A ladder of bounds on the lowest ¹A₁, ³A₁ and ³B₂ levels of BH₃⁶⁺ (75° rhombus, R = 1.25 bohr)

Two electrons move in the continuum around fixed nuclei: H(1), B, H(2) and H(3) go round a rhombus of side R, whose angle at H(1) is 75°, where R = 1.25. In atomic units Ĥ = h₁ + h₂ + 1/r₁₂, with h = −∇²/2 − 1/r_H(1) − 5/r_B − 1/r_H(2) − 1/r_H(3). Energies omit the nuclear repulsion, 2·1/1.25 + 2·5/1.25 + 5/1.5219 + 1/1.9834 ≈ 13.390. The point group is C2v, with H(1) at (0, 0.99, −0.38), B at (0, 0, 0.38), H(2) at (0, −0.99, −0.38) and H(3) at (0, 0, −1.14). In each of the sectors ¹A₁ (totally symmetric), ³A₁ and ³B₂ (transforming like y), the levels are E₀ ≤ E₁ ≤ …, with each multiplet counted once. Enclose E₀.

Bounds are rounded outwards (lower ones and ρ down, upper ones up). Percentage gaps come from the printed numbers.

The simplest bound unites the centres. With the hydrogen-like g_A = −∇²/2 − 8/r_A, h = (1/8)g_H(1) + (5/8)g_B + (1/8)g_H(2) + (1/8)g_H(3), so dropping the repulsion and filling each g's shells gives at least −64 for singlets (1s²) and −40 for triplets (1s 2s). The states of h below −1.46 are counted by the eigenvalues above 1 of its Birman–Schwinger kernel. Expanding that in 2024 Sturmians, with a bound on the rest, shows that eigenvalue number 31 is at most 0.97, so there are only 30: 13×a₁ + 7×b₂ + 7×b₁ + 3×a₂. Gaussian orbitals |i⟩ approximate those, and 4×a₁ + 2×b₂ + b₁ more allow for correlation. Bounds on their residuals prove h ≥ Σ eᵢ|i⟩⟨i| − 1.46(1 − P), where P projects on all 37. These are the main ones used below, with their radius about the centre of charge, their mean inverse distance from each kind of centre (which shows where they sit) and their e:

orbital | √⟨r²⟩ | ⟨1/r_H(1)⟩ | ⟨1/r_B⟩ | ⟨1/r_H(3)⟩ | e
1a₁ | 0.508 | 0.80 | 5.00 | 0.66 | −14.769
2a₁ | 0.963 | 1.03 | 1.23 | 1.13 | −6.121
1b₂ | 1.04 | 1.03 | 1.23 | 0.69 | −5.605
3a₁ | 1.3 | 0.63 | 1.33 | 0.50 | −4.803
4a₁ | 1.5 | 0.75 | 0.84 | 1.37 | −3.790
2b₂ | 1.5 | 0.90 | 0.88 | 0.72 | −3.610
5a₁ | 1.6 | 0.85 | 0.81 | 0.63 | −3.304
3b₂ | 2.1 | 0.57 | 0.66 | 0.45 | −2.795
4b₂ | 2.3 | 0.58 | 0.52 | 0.58 | −2.129

¹A₁ has 17·18/2 (a₁⊗a₁) + 9·10/2 (b₂⊗b₂) + 8·9/2 (b₁⊗b₁) + 3·4/2 (a₂⊗a₂) = 240 configurations. ³A₁ has 17·16/2 (a₁⊗a₁) + 9·8/2 (b₂⊗b₂) + 8·7/2 (b₁⊗b₁) + 3·2/2 (a₂⊗a₂) = 203 configurations. ³B₂ has 17·9 (a₁⊗b₂) + 8·3 (b₁⊗a₂) = 177 configurations. Without repulsion a configuration has its bare energy, the sum of its e. A state with an electron outside P is only known to lie above −14.769 − 1.46 = −16.229, a ceiling on every bound from these orbitals. Bazley's projection restores part of the repulsion: by Cauchy–Schwarz, 1/r₁₂ is at least the operator that is (Q r₁₂ Q)⁻¹ on a set Q of configurations and 0 elsewhere, so that replacement lowers every level.

Alone in Q, a configuration is lifted by 1/⟨r₁₂⟩, which is less than its true ⟨1/r₁₂⟩, while the others stay at their bare energies. The lowest few are:

sector | configuration | bare | ⟨r₁₂⟩ | bare + 1/⟨r₁₂⟩ | ⟨1/r₁₂⟩
¹A₁ | (1a₁)² | −14.769 − 14.769 = −29.538 | 0.4380 | −27.25 | 3.12
¹A₁ | 1a₁ 2a₁ | −14.769 − 6.121 = −20.890 | 1.105 | −19.99 | 1.22
¹A₁ | 1a₁ 3a₁ | −14.769 − 4.803 = −19.572 | 1.072 | −18.64 | 1.29
¹A₁ | 1a₁ 4a₁ | −14.769 − 3.790 = −18.559 | 1.586 | −17.93 | 0.849
³A₁ | 1a₁ 2a₁ | −14.769 − 6.121 = −20.890 | 1.143 | −20.02 | 1.03
³A₁ | 1a₁ 3a₁ | −14.769 − 4.803 = −19.572 | 1.108 | −18.67 | 1.08
³A₁ | 1a₁ 4a₁ | −14.769 − 3.790 = −18.559 | 1.601 | −17.93 | 0.775
³A₁ | 1a₁ 5a₁ | −14.769 − 3.304 = −18.073 | 1.616 | −17.45 | 0.742
³B₂ | 1a₁ 1b₂ | −14.769 − 5.605 = −20.374 | 1.068 | −19.44 | 1.12
³B₂ | 1a₁ 2b₂ | −14.769 − 3.610 = −18.379 | 1.491 | −17.71 | 0.828
³B₂ | 1a₁ 3b₂ | −14.769 − 2.795 = −17.564 | 1.983 | −17.06 | 0.631
³B₂ | 1a₁ 4b₂ | −14.769 − 2.129 = −16.898 | 2.371 | −16.48 | 0.511

With Q made of all configurations of the lowest orbitals (24 s in all), each sector's first two levels are bounded as follows:

orbitals | size of Q in ¹A₁ | E₀ ≥ | E₁ ≥ | size of Q in ³A₁ | E₀ ≥ | E₁ ≥ | size of Q in ³B₂ | E₀ ≥ | E₁ ≥
1 | 1 | −27.255 | −20.890 | 0 | −20.890 | −19.572 | 0 | −20.374 | −18.379
2 | 3 | −27.221 | −19.964 | 1 | −20.015 | −19.572 | 0 | −20.374 | −18.379
3 | 4 | −27.219 | −19.961 | 1 | −20.015 | −19.572 | 2 | −19.436 | −18.379
4 | 5 | −27.216 | −19.959 | 1 | −20.015 | −19.572 | 2 | −19.436 | −18.379
6 | 12 | −27.171 | −19.926 | 6 | −19.988 | −18.660 | 4 | −19.431 | −18.379
9 | 21 | −27.159 | −19.910 | 12 | −19.975 | −18.659 | 10 | −19.410 | −17.673
13 | 34 | −27.152 | −19.899 | 21 | −19.968 | −18.655 | 21 | −19.387 | −17.672
30 | 153 | −27.128 | −19.884 | 123 | −19.957 | −18.618 | 112 | −19.375 | −17.644
33 | 190 | −27.109 | −19.872 | 157 | −19.950 | −18.615 | 141 | −19.371 | −17.618
37 | 240 | −26.854 | −19.817 | 203 | −19.922 | −18.566 | 177 | −19.334 | −17.603

For a normalized ψ of K symmetrized correlated Gaussians, λ = ⟨Ĥ⟩ is an upper bound and r = (Ĥ − λ)ψ is the residual. If λ < ρ ≤ E₁, then (Ĥ − E₀)(Ĥ − ρ) ≥ 0, which gives Temple's E₀ ≥ λ − ‖r‖²/(ρ − λ). Even with half its kinetic energy, h is certified to stay above −30. So with T the electrons' kinetic energy and any s > 0, Ĥ + c ≥ (T + s)/2 for c = 60 + s/2. Dividing the product by Ĥ + c discounts the residual's short wavelengths, and gives the weighted bound E₀ ≥ λ − μ(ρ + c)/(ρ − λ) for a certified μ ≥ 2⟨r|(T + s)⁻¹|r⟩. Both norms are rounded up far enough to cover the rounding of λ.

¹A₁ has ρ = −19.817, s = 20 and c = 70:

K | λ | ‖r‖² | μ | Temple's bound | weighted bound | seconds
2 | −26.031 | 299 | 1.10 | −74.2 | −34.915 | 0.07
4 | −26.425 | 207 | 0.294 | −57.8 | −28.658 | 0.1
8 | −26.546 | 97.9 | 0.0340 | −41.1 | −26.800 | 0.3
16 | −26.5586 | 27.4 | 0.00368 | −30.63 | −26.5860 | 0.6
32 | −26.56048 | 12.7 | 0.000349 | −28.45 | −26.56308 | 1.5
64 | −26.560639 | 4.78 | 2.29×10⁻⁵ | −27.270 | −26.560810 | 4.6
128 | −26.5606474 | 2.83 | 3.10×10⁻⁶ | −26.981 | −26.5606705 | 16

In the last row ρ − λ = 6.7436474, so the weighted bound subtracts 3.10×10⁻⁶·50.183/6.7436474 ≤ 0.0000231.

³A₁ has ρ = −18.566, s = 20 and c = 70:

K | λ | ‖r‖² | μ | Temple's bound | weighted bound | seconds
4 | −19.740 | 88.7 | 0.117 | −95.3 | −24.866 | 0.1
8 | −19.833 | 91.2 | 0.0917 | −91.9 | −23.556 | 0.2
16 | −19.883 | 50.9 | 0.0265 | −58.6 | −20.918 | 0.6
32 | −19.898 | 21.5 | 0.00512 | −36.1 | −20.096 | 1.4
64 | −19.9004 | 9.50 | 0.000478 | −27.02 | −19.9189 | 4.3
128 | −19.90063 | 3.61 | 4.79×10⁻⁵ | −22.61 | −19.90248 | 15
256 | −19.900650 | 2.15 | 8.39×10⁻⁶ | −21.52 | −19.900974 | 58

In the last row ρ − λ = 1.334650, so the weighted bound subtracts 8.39×10⁻⁶·51.434/1.334650 ≤ 0.000324.

³B₂ has ρ = −17.603, s = 20 and c = 70:

K | λ | ‖r‖² | μ | Temple's bound | weighted bound | seconds
4 | −19.151 | 127 | 0.232 | −101.2 | −27.004 | 0.1
8 | −19.271 | 61.9 | 0.0547 | −56.4 | −20.990 | 0.3
16 | −19.300 | 30.3 | 0.0120 | −37.2 | −19.671 | 0.7
32 | −19.3061 | 16.3 | 0.00194 | −28.88 | −19.3658 | 1.7
64 | −19.30699 | 5.61 | 0.000201 | −22.60 | −19.31318 | 4.7
128 | −19.30706 | 3.13 | 3.36×10⁻⁵ | −21.15 | −19.30810 | 15
256 | −19.307076 | 2.53 | 7.58×10⁻⁶ | −20.80 | −19.307310 | 59

In the last row ρ − λ = 1.704076, so the weighted bound subtracts 7.58×10⁻⁶·52.397/1.704076 ≤ 0.000234.

Here are the lower bounds together. In brackets is each one's gap to the best upper bound, relative to the ionization energy (the ion's ground energy, from a separate trial function, less this level's upper bound: −14.763 + 26.560 = 11.797 for ¹A₁, −14.763 + 19.900 = 5.137 for ³A₁, −14.763 + 19.307 = 4.544 for ³B₂).

method | ¹A₁ | ³A₁ | ³B₂
united centres | −64 (317%) | −40 (391%) | −40 (455%)
bare | −29.538 (25%) | −20.890 (19%) | −20.374 (23%)
Bazley, one configuration | −27.255 (5.9%) | −20.015 (2.2%) | −19.438 (2.9%)
Bazley, 37 orbitals | −26.854 (2.5%) | −19.922 (0.42%) | −19.334 (0.59%)
Temple | −26.981 (3.6%) | −21.52 (32%) | −20.80 (33%)
weighted | −26.5606705 (0.00020%) | −19.900974 (0.0063%) | −19.307310 (0.0051%)
E₀ ∈ | [−26.5606705, −26.5606474] | [−19.900974, −19.900650] | [−19.307310, −19.307076]

³A₁ − ¹A₁ is in [6.6596734, 6.6600205], and the first row whose bound on ³A₁ proves that order is "bare". ³B₂ − ¹A₁ is in [7.2533374, 7.2535945], and the first row whose bound on ³B₂ proves that order is "bare". Adding at least 13.389 for the centres puts ¹A₁ above −13.172, at least 8.800 above separated ground-state B³⁺ + H⁺ + H⁺ + H⁺ (at most −(5 − 5/16)² ≤ −21.972, by a screened 1s² trial function). Adding at least 13.389 for the centres puts ³A₁ above −6.512, at least 6.488 above separated ground-state B⁴⁺ + H + H⁺ + H⁺ (−25/2 − 1/2 = −13). The lowest triplet is ³A₁, as the same methods give ³B₂ ≥ −19.307310, ³B₁ ≥ −18.842 and ³A₂ ≥ −17.196. The last trial functions have these means, which are not bounds (Σ runs over the electrons, and equivalent centres are averaged):

state | kinetic energy | r₁₂ | 1/r₁₂ | Σ1/r_H(1) | Σ1/r_B | Σ1/r_H(3)
¹A₁ | 21.984 | 0.484 | 2.809 | 1.610 | 9.362 | 1.325
³A₁ | 15.070 | 1.24 | 0.936 | 1.831 | 6.079 | 1.848
³B₂ | 15.001 | 1.18 | 1.000 | 1.861 | 6.045 | 1.359